26 free fermions in a polyomino of 16 squares

· · A · · ·
· · B C D ·
E F G H I J
K L M N O ·
· · · · P ·

A to P are unit squares. Spinless fermions fill the lowest 26 levels λₙ of the continuum −∇² in their union, which has hard walls. Bound each level and the total energy. Is Weyl's two-term formula a bound?

Bounds are rounded outwards (lower ones down, upper ones up). Gaps and percentages come from the printed numbers.

With area 16, the Li–Yau bound on the sum is 2π×26²/16 ≥ 265.4. Cutting the region into rectangles, and freeing each side that isn't entirely wall, lowers every level. A rectangle's levels are π² times the sum of (half-waves/length)² along x and y:

piece | size | hard on | levels/π²
AB | 1×2 | left, top | (1/2)² + (1/4)² = 5/16; (1/2)² + (3/4)² = 13/16; (1/2)² + (5/4)² = 29/16; too high: (3/2)² + (1/4)² = 37/16
CDHINO | 2×3 | top | 0 + (1/6)² = 1/36; 0 + (1/2)² = 1/4; (1/2)² + (1/6)² = 5/18; (1/2)² + (1/2)² = 1/2; 0 + (5/6)² = 25/36; (1/2)² + (5/6)² = 17/18; 1 + (1/6)² = 37/36; 1 + (1/2)² = 5/4; 0 + (7/6)² = 49/36; (1/2)² + (7/6)² = 29/18; 1 + (5/6)² = 61/36; too high: 0 + (3/2)² = 9/4
EFGKLM | 3×2 | left, bottom | (1/6)² + (1/4)² = 13/144; (1/2)² + (1/4)² = 5/16; (1/6)² + (3/4)² = 85/144; (5/6)² + (1/4)² = 109/144; (1/2)² + (3/4)² = 13/16; (5/6)² + (3/4)² = 181/144; (7/6)² + (1/4)² = 205/144; (1/6)² + (5/4)² = 229/144; (1/2)² + (5/4)² = 29/16; (7/6)² + (3/4)² = 277/144; too high: (5/6)² + (5/4)² = 325/144
J | 1×1 | right, bottom, top | (1/2)² + 1 = 5/4; too high: (3/2)² + 1 = 13/4
P | 1×1 | left, right, bottom | 1 + (1/2)² = 5/4; too high: 1 + (3/2)² = 13/4

Hard partitions raise every level:

piece | size | levels/π²
A, J, P | 1×1 | 1 + 1 = 2; too high: 1 + 2² = 5
BCDGHIMNO | 3×3 | (1/3)² + (1/3)² = 2/9; (1/3)² + (2/3)² = 5/9; (2/3)² + (1/3)² = 5/9; (2/3)² + (2/3)² = 8/9; (1/3)² + 1 = 10/9; 1 + (1/3)² = 10/9; (2/3)² + 1 = 13/9; 1 + (2/3)² = 13/9; (1/3)² + (4/3)² = 17/9; (4/3)² + (1/3)² = 17/9; 1 + 1 = 2; (2/3)² + (4/3)² = 20/9; (4/3)² + (2/3)² = 20/9; 1 + (4/3)² = 25/9; (4/3)² + 1 = 25/9; (1/3)² + (5/3)² = 26/9; (5/3)² + (1/3)² = 26/9; too high: (2/3)² + (5/3)² = 29/9
EFKL | 2×2 | (1/2)² + (1/2)² = 1/2; (1/2)² + 1 = 5/4; 1 + (1/2)² = 5/4; 1 + 1 = 2; (1/2)² + (3/2)² = 5/2; (3/2)² + (1/2)² = 5/2; too high: 1 + (3/2)² = 13/4

Crouzeix–Raviart levels μₙ on triangles of diameter at most h give 1/λₙ ≤ 1/μₙ + (0.1893h)² (Liu). This proves λ₂₉ ≥ 29.6, which lets the Lehmann–Goerisch method turn 28 piecewise polynomial Ritz functions into lower bounds. Level by level, there are four lower bounds and two upper ones:

n | ≥ cut | ≥ enclosing 6×5 box | ≥ Liu | ≥ Lehmann | ≤ Ritz | ≤ partitioned
1 | 0.27 | 0.66 | 1.81 | 1.82442 | 1.82443 | 2.20
2 | 0.89 | 1.49 | 3.36 | 3.37134 | 3.37135 | 4.94
3 | 2.46 | 1.85 | 4.85 | 4.87668 | 4.87670 | 5.49
4 | 2.74 | 2.67 | 5.21 | 5.23332 | 5.23333 | 5.49
5 | 3.08 | 2.86 | 7.27 | 7.31152 | 7.31154 | 8.78
6 | 3.08 | 3.82 | 8.08 | 8.14239 | 8.14241 | 10.97
7 | 4.93 | 4.04 | 9.62 | 9.69647 | 9.69650 | 10.97
8 | 5.82 | 4.64 | 10.27 | 10.35397 | 10.35400 | 12.34
9 | 6.85 | 4.78 | 10.94 | 11.00833 | 11.00835 | 12.34
10 | 7.47 | 5.96 | 11.53 | 11.60971 | 11.60973 | 14.26
11 | 8.01 | 6.02 | 13.07 | 13.15458 | 13.15461 | 14.26
12 | 8.01 | 6.59 | 13.58 | 13.67240 | 13.67243 | 18.65
13 | 9.32 | 7.24 | 14.07 | 14.17041 | 14.17043 | 18.65
14 | 10.14 | 7.41 | 15.59 | 15.69431 | 15.69433 | 19.74
15 | 12.33 | 7.93 | 16.30 | 16.41372 | 16.41375 | 19.74
16 | 12.33 | 8.43 | 16.93 | 17.05966 | 17.05969 | 19.74
17 | 12.33 | 8.78 | 18.45 | 18.61574 | 18.61578 | 19.74
18 | 12.40 | 10.14 | 19.60 | 19.73920 | 19.73921 | 19.74
19 | 13.43 | 10.26 | 19.63 | 19.82531 | 19.82538 | 21.94
20 | 14.05 | 10.40 | 20.62 | 20.82089 | 20.82096 | 21.94
21 | 15.69 | 10.70 | 21.60 | 21.82358 | 21.82368 | 24.68
22 | 15.90 | 10.96 | 23.22 | 23.48658 | 23.48674 | 24.68
23 | 16.72 | 11.44 | 24.03 | 24.25305 | 24.25339 | 27.42
24 | 17.88 | 12.33 | 24.70 | 24.94829 | 24.94867 | 27.42
25 | 17.88 | 13.17 | 25.14 | 25.44840 | 25.44869 | 28.52
26 | 18.98 | 13.42 | 26.55 | 26.90113 | 26.90177 | 28.52

Below, bracketing sums the cut and partitioned columns, and the finer Liu row and the last row sum theirs. The other rows are separate runs. Rows with a polynomial degree use Lehmann–Goerisch and Ritz, on meshes that are plain or graded towards the re-entrant corners. Liu's totals are compared with the last upper bound.

method | size | total ≥ | total ≤ | gap/upper | time
bracketing | 5 and 5 pieces | 252 | 444 | 43% | –
Liu, h = 0.35 | 724 edges | 345.7 | – | 11% | 0.1 s
Liu, h = 0.088 | 12112 edges | 386.0 | – | 0.89% | 2.9 s
degree 2 | 213 functions | no bound, as Ritz value 28 is 30.12 | 404.1 | – | 10 ms
degree 3 | 511 functions | 385.2 | 390.4 | 1.3% | 50 ms
degree 3, graded | 1021 functions | 387.6 | 389.9 | 0.59% | 0.1 s
degree 5, graded | 4391 functions | 389.4554 | 389.4579 | 0.00064% | 0.5 s

With perimeter 22, Weyl's (16λ − 22√λ)/(4π) = n − 1/2 gives 2.62, 3.89, 5.05, 6.16, 7.23, 8.28, 9.30, 10.3, 11.3, 12.3, 13.3, 14.2, 15.2, 16.1, 17.1, 18.0, 18.9, 19.9, 20.8, 21.7, 22.6, 23.6, 24.5, 25.4, 26.3, 27.2. It is over 0.6% too high for n = 1, 2, 3, 4, 6, 9, 10, 11, 12, 13, 14, 15, 16, 17, 18, 19, 20, 21, 23, 24, 25 and 26 and over 0.6% too low for n = 5 and 7, so it bounds the levels from neither side. Its total is 401.